The best order of 5 unequal ions in a linear harmonic trap

5 classical particles move on the x axis: 1 of kind A (charge q = 1, trap energy 0.5x²), 3 of kind B (charge q = 2, trap energy x²) and 1 of kind C (charge q = 6, trap energy 3x²). A pair at distance r adds qq′/r. Find the order in the ground state, and enclose its energy E₀.

Bounds, including the cost of other orders, are rounded outwards (lower ones down, upper ones up), and the closest rival's energy down and its slack up. Percentages come from the printed bounds.

Clusters first. Write each trap energy as kx²/2. The k total 13, so Lagrange's identity bounds the trap energy below by Σ_pairs kk′r²/26, and each pair can be minimized alone.
pair | number | energy | best r | minimum
AB | 3 | (1/13)r² + 2/r | 2.351 | 1.2759
AC | 1 | (3/13)r² + 6/r | 2.351 | 3.8276
BB | 3 | (2/13)r² + 4/r | 2.351 | 2.5517
BC | 3 | (6/13)r² + 12/r | 2.351 | 7.6552
So E₀ ≥ 38.27. The sum of a triple's three such pair energies has the minimum (certified as below) ABB 5.607 (×3), ACB 13.443 (×3), BBB 8.541 (×1), BCB 19.148 (×3). Each pair lies in 3 triples, and dividing the total by 3 gives E₀ ≥ 41.04. The 5 clusters of 4, divided by 3, give 43.75.

In a fixed order each pair energy is convex in x′ − x, so it lies above its tangent at trial positions, a constant force qq′/r². The particles then decouple. With G the net force on one from the others, minimizing kx²/2 − Gx gives E ≥ E_trial − Σ (kx − G)²/(2k) for that whole order. Take ABCBB at −2.84, −1.79, −0.2, 1.33, 2.48. For each later particle, a row gives the distance, the pair energy and the force on that particle.
A₁ | 1.05, 1.9048, 1.814 | 2.64, 2.2727, 0.861 | 4.17, 0.4796, 0.115 | 5.32, 0.3759, 0.071
B₂ | 1.59, 7.5472, 4.747 | 3.12, 1.2821, 0.411 | 4.27, 0.9368, 0.219
C₃ | 1.53, 7.8431, 5.126 | 2.68, 4.4776, 1.671
B₄ | 1.15, 3.4783, 3.025
particle | G | kx | slack
A₁ | −2.861 | −2.84 | 0.00022
B₂ | −3.563 | −3.58 | 7.2×10⁻⁵
C₃ | −1.189 | −1.2 | 1.0×10⁻⁵
B₄ | 2.627 | 2.66 | 0.00027
B₅ | 4.986 | 4.96 | 0.00017
The rows' pair energies sum to 5.033 + 9.7661 + 12.3207 + 3.4783, and the trap adds 15.2762. The minimum for ABCBB is therefore in [45.8735, 45.8743].

trial for ABCBB | lower | upper | gap/E₀
equal spacing 1.3 from −2.8, matched to the equilibrium | 40.3 | 46.8 | 14%
equilibrium rounded to 0.1 | 45.74 | 45.90 | 0.35%
equilibrium rounded to 0.01 | 45.87352 | 45.87425 | 0.0016%
equilibrium rounded to 0.001 | 45.874133 | 45.874156 | 5.0×10⁻⁵%
Measured from the final upper bound, the cluster bounds leave 17%, 11% and 4.6%.

The closest rival, BACBB, taken at −2.48, −1.53, −0.19, 1.33, 2.49, has the unbalanced forces 0.018, 0.036, −0.095, 0.081, −0.051, so it can't go below its energy less its slack, 46.093 − 0.004 = 46.089. Certifying all 10 orders (up to reflection) at their equilibria, in interval arithmetic, took 0.02 s.
rank | order | spacings | E, at least
1 | ABCBB | 1.05, 1.59, 1.53, 1.15 | 45.874152
2 | BACBB | 0.95, 1.33, 1.53, 1.15 | 46.092
3 | ABBCB | 1.02, 1.05, 1.49, 1.73 | 46.133
4 | BABCB | 0.90, 0.83, 1.47, 1.72 | 46.425
5 | BBACB | 1.12, 0.82, 1.24, 1.72 | 46.452
6 | ACBBB | 1.63, 1.47, 1.00, 1.12 | 46.560
7 | ABBBC | 1.01, 1.01, 0.97, 1.47 | 47.46
8 | BABBC | 0.88, 0.80, 0.96, 1.47 | 47.77
9 | BBBAC | 1.10, 0.97, 0.78, 1.24 | 47.80
10 | BBABC | 1.09, 0.77, 0.76, 1.46 | 47.87
The first equilibrium's energy is at most 45.874153. So 45.874152 ≤ E₀ ≤ 45.874153, and the ground state is ABCBB. Any inequivalent order costs at least 0.21 more, about 0.46% of E₀.